Using the spin of an open shell in a 2-RDM bound: 5 electrons in 6 orbitals of Cl···F···NH₂ with F 2.28 Å from Cl and 1.51 Å from N

The reacting complex Cl···F···NH₂, with F 2.28 Å from Cl and 1.51 Å from N, in a straight line. Its heavy atoms lie in the xy plane. We keep 5 electrons in 6 localized ROHF/def2-SVP orbitals of the doublet, and freeze the other 30. Filled in the mean field: 1 = σ(F–N), 2 = pz(F). Half filled: 3 = p(Cl). Empty: 4 = σ*(F–N), 5 = outer pz(F), 6 = outer hybrid(F). Outer orbitals lie beyond the valence shells.

H = Σ h_pq E_pq + ½ Σ (pq|rs)(E_pq E_rs − δ_qr E_ps), where E_pq = a_p†a_q + b_p†b_q, and a and b annihilate up and down electrons. Our bounds are for this finite model, defined by these rounded integrals, with h_pq = h_qp, (pq|rs) = (qp|rs) = (rs|pq) and all others zero. Repulsion integrals under 8 were replaced by their mean field. All energies are in millihartree.
h11 = −3172, h22 = −3128, h33 = −1424, h44 = −2135, h55 = −1253, h66 = −876, h13 = −71, h14 = −579, h16 = 333, h25 = 553, h34 = 42, h36 = 147, h46 = 407
(11|11) = 767, (11|22) = 685, (11|33) = 218, (11|44) = 664, (11|55) = 579, (11|66) = 617, (22|22) = 904, (22|33) = 248, (22|44) = 557, (22|55) = 730, (22|66) = 648, (33|33) = 534, (33|44) = 197, (33|55) = 239, (33|66) = 270, (44|44) = 689, (44|55) = 489, (44|66) = 525, (55|55) = 637, (55|66) = 561, (66|66) = 592
(12|12) = 43, (13|13) = 10, (14|14) = 208, (15|15) = 17, (16|16) = 95, (24|24) = 22, (25|25) = 176, (26|26) = 22, (34|34) = 10, (36|36) = 13, (45|45) = 15, (46|46) = 100, (56|56) = 28
(11|13) = 47, (11|14) = 121, (11|16) = −114, (11|25) = −155, (11|34) = −21, (11|36) = −34, (11|46) = −149, (22|13) = 29, (22|14) = 225, (22|16) = −114, (22|25) = −245, (22|36) = −45, (22|46) = −164, (33|13) = −35, (33|14) = 36, (33|16) = 9, (33|25) = −9, (33|34) = 35, (33|36) = 25, (44|13) = 50, (44|16) = −99, (44|25) = −116, (44|34) = −38, (44|36) = −31, (44|46) = −76, (55|13) = 23, (55|14) = 160, (55|16) = −83, (55|25) = −170, (55|36) = −37, (55|46) = −125, (66|13) = 22, (66|14) = 162, (66|16) = −96, (66|25) = −144, (66|36) = −38, (66|46) = −131
(12|15) = −10, (12|24) = 28, (12|45) = −21, (12|56) = 28, (13|16) = −10, (13|25) = −11, (13|46) = −9, (14|16) = −77, (14|25) = −109, (14|34) = 27, (14|36) = −14, (14|46) = −113, (15|24) = −13, (15|26) = 15, (15|45) = 9, (16|25) = 90, (16|46) = 78, (24|45) = −14, (24|56) = 17, (25|36) = 13, (25|46) = 92, (34|46) = −8, (36|46) = 8, (45|56) = −13

How cheaply can we narrow the window on the energy E of the lowest doublet, and how much comes from its spin alone? The variational 2-RDM (two-electron reduced density matrix) lower bound, or bootstrap, is a semidefinite program. Its unknowns are the one- and two-body moments (expectation values), and it minimizes ⟨H⟩ under conditions that the true state meets. The moments that it finds, the minimizer, need not be those of any state. They can be taken real, and averaged over spin rotations and the changes of orbitals' signs that leave H unchanged. For an open shell, averaging over rotations makes the program smaller but the bound weaker. We start with the sum rules ⟨N⟩ = 5, ⟨E_pq N⟩ = 5⟨E_pq⟩ and ⟨S²⟩ = ¾, and with ⟨O†O⟩ ≥ 0 for every O that removes two electrons (the P condition), adds two (Q) or moves one (G). Our plan from the start is to take the state with Sz = S in place of the average over rotations. In the first step we compare that with some cheap conditions, and then we set a target for the gap. At each later step we try further conditions, going on to larger ones, up to a limit, if none gains much. We shortlist them by their results, and from that list keep the cheapest that meets the target, or else the cheapest that gains at least two thirds as much as the best.

For orbital 1, say, α1 = a1†a1, β1 = b1†b1, α1′ = 1 − α1, n1 = E11, m1 = 2 − n1, S1 is its spin, and z1 and s1 project on zero and single occupation. A configuration lists the number of electrons in each orbital. The upper bound comes from a trial state, here the lowest doublet eigenvector, at −8839.742. Its main configurations, with their weights rounded down, are 221000 97.1%, 021200 1.7%, 111110 0.41%, 201020 0.25%, 111011 0.13%, 021101 0.10%. Numbers are computed in floating point unless they are called proved. Proved bounds are rounded outwards. Unproved energies and gains can be off by 1 in their last digit, as we round them so that they add up. Working uses the printed numbers, an expectation value given without working uses the unrounded moments, and a 0 may be a small number rounded.

Step 1. P, Q and G give −8842.095, which leaves a gap of 2.353. We show a few of the moments, rounded, in units of 10⁻⁴. We mostly pick ones that differ a lot from the trial state's, or that a test below depends on.
moment | meaning | trial state | minimizer
z1 | σ(F–N) empty | 186 | 199
m1n4 | holes in σ(F–N) times electrons in σ*(F–N) | 769 | 822
S1·S3 | spin correlation of σ(F–N) and p(Cl) | 0 | −76
S2·S3 | spin correlation of pz(F) and p(Cl) | 0 | 27
S3·S4 | spin correlation of p(Cl) and σ*(F–N) | 0 | 29
S3·S5 | spin correlation of p(Cl) and outer pz(F) | 0 | 25
E41² | a pair from σ(F–N) to σ*(F–N) | −2584 | −2646
Against the trial state, the minimizer changes the terms of H that move no electrons by +4.41. Among the others, it saves most on moving a pair from σ(F–N) to σ*(F–N) (−1.29), then a pair from pz(F) to outer pz(F) (−1.04), then two electrons from σ(F–N) and pz(F) to σ*(F–N) and outer pz(F) (−0.95).

In this step we search separately for inequalities that involve the total spin, and reserve up to two numbered tests for them, even if other kinds of test promise more. To find the other numbered tests, we scan thousands of simple inequalities and equations at the minimizer, and pick a few that it breaks, favouring short ones with a large estimated gain. For contrast, we sometimes add one that it meets.

(1) While σ(F–N) holds one electron, the other orbitals have spin 0 or 1, to make ½ in all. Then S1·S = ½(S² + S1² − (S − S1)²) is ¾ or −¼. So S1·S ≥ −¼ s1.
⟨S1·S⟩ = ⟨¾ s1 + S1·S2 + S1·S3 + S1·S4 + S1·S5 + S1·S6⟩ = ¾(56) + (−18) + (−76) + (−31) + 14 + (−11) = −80
⟨¼ s1 + S1·S⟩ = ¼(56) + (−80) = −66, which is impossible. The trial state gives 23.8. Mixing in 66/89.8 ≈ 73% of the trial state would repair it, so alone it can close at most that much of the gap.

(2) Let T = S2 + S5, the spin of pz(F) and outer pz(F), and R = S − T. They must couple to spin ½, so T·S = ½(S² + T² − R²) is 0 if T² = 0, and otherwise has these ranges: T² = ¾, −¼ to ¾; T² = 2, −½ to 1. So T² − T·S ≥ 0.
⟨T·R⟩ = ⟨S1·S2 + S2·S3 + S2·S4 + S2·S6 + S1·S5 + S3·S5 + S4·S5 + S5·S6⟩ = −18 + 27 + 15 + 4 + 14 + 25 + (−15) + (−5) = 47
With T·S = T² + T·R, ⟨T² − T·S⟩ = ⟨−T·R⟩ = −47, which is impossible. The trial state gives 5.8.

(3) X = α4 + α6 − α1′ takes integer values, so X(X − 1) ≥ 0.
⟨½X(X − 1)⟩ = ⟨α1′ − α1′α4 − α1′α6 + α4α6⟩ = 227 − 216 − 18 + 3 = −4, which is impossible. The trial state gives 1.8.

Erdahl's T2 condition is ⟨O†O + OO†⟩ ≥ 0 for any sum O of products of a creator followed by two annihilators. The three-body terms cancel. T2′ extends T2 by letting each of its two squares add its own single annihilators, on any of the same orbitals, to O. Braces limit O to some orbitals. Three sets in braces give the orbitals for each of O's three factors. Doublet or quartet limits O to that spin. We can ask that a few orbitals have a positive reduced density matrix, with only the electron numbers and spins that the other orbitals can complete. Its higher moments are new unknowns, shared with any other condition on those orbitals.
A condition's cost is its number of Lagrange multipliers: one for an equation or inequality, and r(r + 1)/2 for each spin block with r rows, which makes 2034 for P, Q and G. Its least eigenvalue is that of its matrix at the current minimizer, in the moments' units, with a row for each distinct product of operators. Its gain is the rise in the bound when we add it and solve again. A density matrix has a row for each allowed state. Higher moments are chosen to make the least eigenvalue as large as possible, even where kept conditions share them.
Instead of averaging over rotations, we can take the member |ψ⟩ of the multiplet with Sz = S. Its up and down moments are then separate unknowns, the sum rules say that N↑ − 3, N↓ − 2 and S₊ = Σ a_p†b_p annihilate it, and each block has one change in Sz instead of one spin.
To search for good orbitals for a type of condition, we estimate the gains of many choices, solve with up to three of the most promising, and list the best. Other candidates may just take the orbitals of a numbered test. In all we solve with 17 conditions, and list 10.
condition | cost | least eigenvalue | gain
(2) alone | 1 | – | 0.040
(1) alone | 1 | – | 0.048
(1) for every choice of orbitals | 6 | – | 0.048
doublet T2 on {1,3}†{2}{5} | 10 | −30 | 0.042
(3) for every choice of orbitals | 20 | – | 0.085
quartet T2 on {1,4,6} | 45 | −2.1 | 0.100
density matrix of {1,3,4} | 104 | −2.9 | 0.331
density matrix of {1,4,6} | 104 | −0.37 | 0.200
T2′ on {1,3}†{1}{4,6} | 146 | −20 | 0.043
P, Q and G for Sz = S | 5772 | – | 0.735
Taking Sz = S gains most in this table, but we put a low cap on the others' cost. Adding all of T1 instead, as defined below, would gain 1.221 at a cost of 2695. As planned, we take Sz = S from now on, and the gap falls to 1.618. We set a target of 0.15.

Step 2. The unit is now 10⁻⁵.
moment | meaning | trial state | minimizer
m2n5 | holes in pz(F) times electrons in outer pz(F) | 1634 | 1823
α2 − β2 | spin density of pz(F) | 0 | 42
α3 − β3 | spin density of p(Cl) | 99908 | 99807
S1·S5 | spin correlation of σ(F–N) and outer pz(F) | 92 | 139
S2·S3 | spin correlation of pz(F) and p(Cl) | 0 | −83

T1 is like T2, but for products of three annihilators. The negative eigenvalues of the whole T1 matrix, over spin orbitals, add up to −1219 in those units, with most weight on products of the orbitals 145 (15%), 124 (10%), 146 (8%) and 125 (7%). Those of T2 add up to −5831, led by 1†14 (6%), 2†14 (4%), 1†12 (4%) and 4†16 (4%).

(4) X = m2 − n5, or 2 less the electrons in pz(F) and outer pz(F), takes integer values, so X² ≥ X.
⟨X⟩ = ⟨m2 − n5⟩ = 1342 − 1178 = 164
⟨X²⟩ = ⟨α2′ + β2′ + α5 + β5 + 2 α2′β2′ − 2 α2′α5 − 2 β2′α5 − 2 α2′β5 − 2 β2′β5 + 2 α5β5⟩ = 650 + 692 + 590 + 589 + 2(323) − 2(587) − 2(327) − 2(321) − 2(588) + 2(301) = 123
⟨½X(X − 1)⟩ = ½(123) − ½(164) = −20.5, which is impossible. The trial state gives 28. So alone it can close at most 20.5/48.5 ≈ 42% of the gap.

(5) In a doublet, the spins of pz(F) and p(Cl) are correlated equally along every axis, since S2·S3 − 3 S2z S3z has spin 2, which can't couple ½ to ½.
⟨S2·S3 − 3 S2z S3z⟩ = ⟨½ α2′α3 − ½ β2′α3 − ½ α2′β3 − a2†b3†b2a3 + ½ β2′β3⟩ = ½(646) − ½(651) − ½(4) − 73 + ½(49) = −53, which is impossible.

(6) W = 3 S2·S5 − 5 S1·S5 vanishes unless outer pz(F) has an unpaired electron. If only orbital 2 has one too, W ≥ −9/4, and if only 1 has, W ≥ −5/4. If both have, W is −½ in the quartet and −3 or 4 in the doublets. So W ≥ −3 s5.
⟨3 s5 + 3 S2·S5 − 5 S1·S5⟩ = 3(577) + 3(−395) − 5(139) = −149, which is impossible. The trial state gives 51. So alone it can close at most 149/200 ≈ 74% of the gap.

Spin-resolved P, Q and G count only the part of O|ψ⟩ whose spin equals its Sz = M ≥ 0. With O′ = [S₊, O] and O″ = [S₊, O′], its squared norm is ⟨O†O⟩ − ⟨O′†O′⟩/(2M + 2) + ⟨O″†O″⟩/(2(2M + 2)(2M + 3)). The quadrupole sum rules say that all two-body operators of spin 2 have zero expectation in a doublet.
We solve with 29 conditions, and list 12. From a long list like this one we also drop some at random, but never the best of all.
condition | cost | least eigenvalue | gain
(6) alone | 1 | – | 0.028
(4) alone | 1 | – | 0.014
quadrupole sum rules | 120 | – | 0.064
density matrix of {1,2,5} | 218 | – | 0.240
T1 on {1,3,4,6} | 620 | −54 | 0.249
spin-resolved Q | 786 | −4.5 | 0.002
spin-resolved P | 786 | −16 | 0.009
density matrices of {1,2,5}, {1,3,4}, {1,3,6} and {1,4,6} | 872 | – | 0.453
T1 on {2,4}{1,2,4}{1,4,5,6} | 1048 | −37 | 0.213
T2′ on {1,4,6} | 1896 | −14 | 0.082
T1 on {1,2,4,5,6} | 2660 | −53 | 0.495
spin-resolved G | 3294 | −13 | 0.027
We keep the density matrices of {1,2,5}, {1,3,4}, {1,3,6} and {1,4,6}, and the gap falls to 1.165.

Step 3. The unit is now 10⁻⁴.
moment | meaning | trial state | minimizer
m2 | holes in pz(F) | 114 | 127
α3 − β3 | spin density of p(Cl) | 9991 | 9983
α4 − β4 | spin density of σ*(F–N) | 0 | 3
S2·S3 | spin correlation of pz(F) and p(Cl) | 0 | −6
E41² | a pair from σ(F–N) to σ*(F–N) | −2584 | −2625

The negative eigenvalues of T1 add up to −87, led by 124 (16%), 145 (9%), 245 (8%) and 125 (6%). Those of T2 add up to −444, led by 5†14 (4%), 4†14 (4%), 1†14 (4%) and 1†24 (4%).

(7) The spin of pz(F) can couple to σ*(F–N) only while that holds one electron, and S2·S4 is −¾ in a singlet and ¼ in a triplet. So S2·S4 ≤ ¼ s4.
⟨¼ s4 − S2·S4⟩ = ¼(58) − 10 = 4.5, so it holds. The trial state gives 7.3.

(8) In a doublet, the spins of pz(F) and σ*(F–N) are correlated equally along every axis, since 3 S2z S4z − S2·S4 has spin 2, which can't couple ½ to ½.
⟨3 S2z S4z − S2·S4⟩ = ⟨−½ α2′α4 + ½ β2′α4 + ½ α2′β4 + a2†b4†b2a4 − ½ β2′β4⟩ = −½(16) + ½(22) + ½(18) + (−8) − ½(16) = −4, which is impossible.

We solve with 11 conditions, and list 9.
condition | cost | least eigenvalue | gain
quadrupole sum rules | 120 | – | 0.042
T2′ on {1,2} | 216 | 14 | 0.000
density matrices of all pairs | 390 | – | 0.000
T1 on {1,2,4,5} | 620 | −2.8 | 0.051
spin-resolved Q | 786 | −0.27 | 0.002
spin-resolved P | 786 | −0.82 | 0.009
T2 on {1,4,5}†{4,5}{1,2,4} | 2592 | −3.1 | 0.026
T1 on {1,2,4,5,6} | 2660 | −5.9 | 0.320
spin-resolved G | 3294 | −0.44 | 0.026
We keep T1 on {1,2,4,5,6}, and the gap falls to 0.845.

Step 4. The unit is now 10⁻⁵.
moment | meaning | trial state | minimizer
m2 | holes in pz(F) | 1144 | 1246
α1 − β1 | spin density of σ(F–N) | 87 | 110
α3 − β3 | spin density of p(Cl) | 99908 | 99847
S2·S3 | spin correlation of pz(F) and p(Cl) | 0 | −21
E41E52 | electrons from σ(F–N) to σ*(F–N) and from pz(F) to outer pz(F) | 12485 | 12816
Against the trial state, the minimizer changes the terms of H that move no electrons by +1.95. Among the others, it saves most on moving two electrons from σ(F–N) and pz(F) to σ*(F–N) and outer pz(F) (−0.75), then a pair from σ(F–N) to σ*(F–N) (−0.65), then a pair from pz(F) to outer pz(F) (−0.29).

The negative eigenvalues of T1 add up to −311, led by 124 (13%), 145 (10%), 116 (6%) and 144 (6%). Those of T2 add up to −1914, led by 4†14 (5%), 1†14 (4%), 1†24 (4%) and 4†16 (4%).

(9) In a doublet, the spins of σ(F–N) and p(Cl) are correlated equally along every axis, since 3 S1z S3z − S1·S3 has spin 2, which can't couple ½ to ½.
⟨3 S1z S3z − S1·S3⟩ = ⟨−½ α1′α3 + ½ β1′α3 + ½ α1′β3 + a1†b3†b1a3 − ½ β1′β3⟩ = −½(2189) + ½(2219) + ½(16) + (−12) − ½(36) = −7, which is impossible.

We solve with 18 conditions, and list 12.
condition | cost | least eigenvalue | gain
quadrupole sum rules | 120 | – | 0.025
density matrices of all pairs | 390 | – | 0.000
T1 on {1,2,4,5} | 620 | 1.2 | 0.000
spin-resolved P | 786 | −1.4 | 0.003
spin-resolved Q | 786 | −3.6 | 0.000
T1 on {1,2,3,4,6} | 2660 | −17 | 0.079
spin-resolved G | 3294 | −4.1 | 0.015
T2 on {1,4,5,6}†{5,6}{1,2,5} | 4580 | −2.3 | 0.003
T2 on {1,2,4,5}†{5,6}{1,2,4} | 5856 | −8.2 | 0.012
all of T1 | 8610 | −27 | 0.263
T2′ on {1,2,4,5,6}†{1,2,4,5}{1,2,4,5} | 15450 | −50 | 0.296
T2 on {1,4,5,6}†{1,2,5}{1,2,4,5,6} | 15852 | −15 | 0.085
The last addition has cut the gain of T1 on {1,2,4,5} from 0.051 to 0.000. We keep all of T1, and the gap falls to 0.582.

Step 5.
moment | meaning | trial state | minimizer
m2 | holes in pz(F) | 1144 | 1213
n4 | electrons in σ*(F–N) | 4187 | 4275
α3 − β3 | spin density of p(Cl) | 99908 | 99884
α4 − β4 | spin density of σ*(F–N) | −1 | 10
E41E52 | electrons from σ(F–N) to σ*(F–N) and from pz(F) to outer pz(F) | 12485 | 12843

The negative eigenvalues of T2 add up to −649, led by 4†14 (6%), 5†25 (6%), 1†14 (6%) and 4†16 (5%).

(10) In a doublet, the spins of p(Cl) and outer hybrid(F) are correlated equally along every axis, since 3 S3z S6z − S3·S6 has spin 2, which can't couple ½ to ½.
⟨3 S3z S6z − S3·S6⟩ = ⟨½ α3α6 − ½ β3α6 − ½ α3β6 + a3†b6†b3a6 + ½ β3β6⟩ = ½(161) − ½(1) − ½(161) + (−3) + ½(2) = −2.5, which is impossible.

We solve with 9 conditions, and list 8.
condition | cost | least eigenvalue | gain
quadrupole sum rules | 120 | – | 0.014
spin-resolved P | 786 | −0.67 | 0.002
spin-resolved Q | 786 | −0.33 | 0.000
T2 on {1,2,3} | 1422 | 14 | 0.000
spin-resolved G | 3294 | −0.98 | 0.004
T2′ on {1,3,4,6} | 9912 | −1.9 | 0.006
T2 on {1,4,5,6}†{2,4,6}{1,2,4,5,6} | 15852 | −8.8 | 0.030
T2′ on {1,2,4,5,6} | 36960 | −51 | 0.355
We keep T2′ on {1,2,4,5,6}, and the gap falls to 0.227.

Step 6.
moment | meaning | trial state | minimizer
m2 | holes in pz(F) | 1144 | 1176
α2 − β2 | spin density of pz(F) | 0 | 13
α3 − β3 | spin density of p(Cl) | 99908 | 99883
S1·S3 | spin correlation of σ(F–N) and p(Cl) | 3 | −3
E41E52 | electrons from σ(F–N) to σ*(F–N) and from pz(F) to outer pz(F) | 12485 | 12571

The negative eigenvalues of T2 add up to −145, led by 5†25 (9%), 4†14 (7%), 4†16 (6%) and 1†14 (5%).

condition | cost | least eigenvalue | gain
quadrupole sum rules | 120 | – | 0.006
density matrices of all pairs | 390 | – | 0.000
spin-resolved P | 786 | −0.74 | 0.002
spin-resolved Q | 786 | −0.06 | 0.000
density matrices of {1,2,3}, {1,2,4}, {1,2,6} and {1,3,5} | 872 | – | 0.000
spin-resolved G | 3294 | −1.3 | 0.008
T2 on {1,2,3,4,6} | 33350 | −1.8 | 0.004
T2′ on {1,2,3,4,6} | 36960 | −3.1 | 0.012
We keep spin-resolved G, and the gap falls to 0.219.

We stop here, at our limit of six steps.

The bound falls short of the target. All three spin-resolved conditions and the quadrupole sum rules, in place of our additions, would leave 1.520. Leaving out each addition in turn would lose 0.004, 0.000, 0.046, 0.359 and 0.008. For comparison, P, Q and G for Sz = S would leave 0.720 with all of T1 at a cost of 8610, or 0.030 with all of T2′ at a cost of 109632.

For the conditions that we kept, the Lagrange multipliers write H as a constant plus terms with nonnegative expectation values (a sum-of-squares certificate, too long to print). Rounding them and the trial state, checking in exact arithmetic and rounding the result outwards proves −8839.962 ≤ E ≤ −8839.742.
Evaluating the certificate in the trial state shows where the remaining gap is, rounded so as to add up: 0.005 in P, 0.001 in G, 0.005 in the density matrices of {1,2,5}, {1,3,4}, {1,3,6} and {1,4,6}, 0.027 in all of T1, 0.088 in T2′ on {1,2,4,5,6} and 0.093 in spin-resolved G. The other conditions have under 0.001 each.